A quantum dot of six unit cubes in two layers

Layer 1:
· · ·
A B ·
C · ·

Layer 2:
· D E
· F ·
· · ·

Layers are stacked along z, with x to the right and y up the page. Bound the lowest eigenvalue λ of the continuum −∇² in the union of A to F, with ψ = 0 on its surface. Is the seven-point finite-difference eigenvalue a bound here?

Bounds are rounded outwards (lower ones down, upper ones up). Gaps come from the printed bounds.

Enlarging the dot lowers λ, so the enclosing 3×3×2 box gives λ ≥ π²(1/9 + 1/9 + 1/4) ≥ 4.660. The ball of the same volume 6, with a radius just under 1.1273, lies lower too (Faber–Krahn), so λ ≥ π²/1.1273² ≥ 7.766. Along a wall-to-wall chord of length ℓ, the kinetic energy is at least π²/ℓ² per unit probability. Summed over the axis-parallel chords through a point, 1/ℓ² is 1/4 + 1/4 + 1 = 3/2 in A, B, D and F; 1/4 + 1 + 1 = 9/4 in C and E. So λ ≥ 3π²/2 ≥ 14.80.

A plane section, which costs at least its own lowest level (certified separately), can replace two of the chords. Each cube then pays for its section and for the chord normal to it.

normal | sections and their lower bounds | a cheapest cube | λ ≥
x | BDF 9.58; AC 12.33; E 19.73 | B: 9.58 + π²/4 | 12.04
y | ABF 9.58; DE 12.33; C 19.73 | A: 9.58 + π²/4 | 12.04
z | ABC, DEF 9.58 | B: 9.58 + π²/4 | 12.04

The inscribed 2×1×1 box AB gives λ ≤ 9π²/4 ≤ 22.21. A better trial state mixes the normalized ground states of four boxes, each extended by zero: u₁ on AB (2×1×1, level 22.21), u₂ on AC (1×2×1, level 22.21), u₃ on BF (1×1×2, level 22.21) and u₄ on DF (1×2×1, level 22.21). Where they overlap, (∫uᵢuⱼ, ∫∇uᵢ·∇uⱼ) is (0.360, 5.34) for u₁u₂, u₁u₃ and u₃u₄. These are rounded to the safe side, and ψ = 5u₁ + 3u₂ + 5u₃ + 3u₄ has ∫ψ² ≥ 107.6 and ∫|∇ψ|² ≤ 2097.68, so λ ≤ 19.50.

Hersch's method gives each shared face its own number p, and adds p∫ψ² over that face to the energy on one side and −p∫ψ² on the other, which changes nothing in total. Each cube then separates into intervals with these Robin coefficients at their ends (∞ at walls), and λ is at least the lowest cube's level. The table gives each interval's two coefficients and its ground state, with rounded constants and coordinates measured within the cube, and adds up the exact levels, each rounded down.

cube | x ends: ground state | y | z | level ≥
A | (∞, −0.7): sin(0.921x) | (2, ∞): sin(2.29(1−y)) | (∞, ∞): sin(πz) | 0.84 + 5.23 + 9.86 = 15.93
B | (0.7, ∞): sin(1.92(1−x)) | (∞, ∞): sin(πy) | (∞, 0): sin(πz/2) | 3.68 + 9.86 + 2.46 = 16.00
C | (∞, ∞): sin(πx) | (∞, −2): sinh(1.92y) | (∞, ∞): sin(πz) | 9.86 − 3.67 + 9.86 = 16.05
D | (∞, 2): sin(2.29x) | (−0.7, ∞): sin(0.921(1−y)) | (∞, ∞): sin(πz) | 5.23 + 0.84 + 9.86 = 15.93
E | (−2, ∞): sinh(1.92(1−x)) | (∞, ∞): sin(πy) | (∞, ∞): sin(πz) | −3.67 + 9.86 + 9.86 = 16.05
F | (∞, ∞): sin(πx) | (∞, 0.7): sin(1.92y) | (0, ∞): cos(πz/2) | 9.86 + 3.68 + 2.46 = 16.00

Hence λ ≥ 15.93, set by A and D, which beats the planes' 12.04. Subdividing tightens this. Each row below uses the optimal p on its grid for the lower bound, and Rayleigh–Ritz with piecewise triquadratic functions for the upper one. Graded parts grow as 1:3:5 from both ends.

parts per side | numbers p | functions | lower | upper | gap/upper | time
1 | 5 | 11 | 16.00 | 18.24 | 12% | 10 ms
2 equal | 92 | 207 | 16.61 | 17.94 | 7.4% | 30 ms
4 equal | 944 | 2303 | 17.20 | 17.78 | 3.3% | 0.2 s
4 graded | 944 | 2303 | 17.34 | 17.76 | 2.4% | 0.2 s
6 graded | 3420 | 8591 | 17.52 | 17.73 | 1.2% | 1.0 s

On a box, the seven-point Laplacian always underestimates λ. On this region it gives, in floating point:

spacing | inner points | eigenvalue | verdict
1/2 | 11 | 16.27 | too low
1/3 | 68 | 17.33 | too low
1/4 | 207 | 17.62 | inside the enclosure
1/6 | 875 | 17.77 | too high
1/8 | 2303 | 17.79 | too high
1/12 | 8591 | 17.78 | too high

It errs on both sides, so it is no bound of either kind.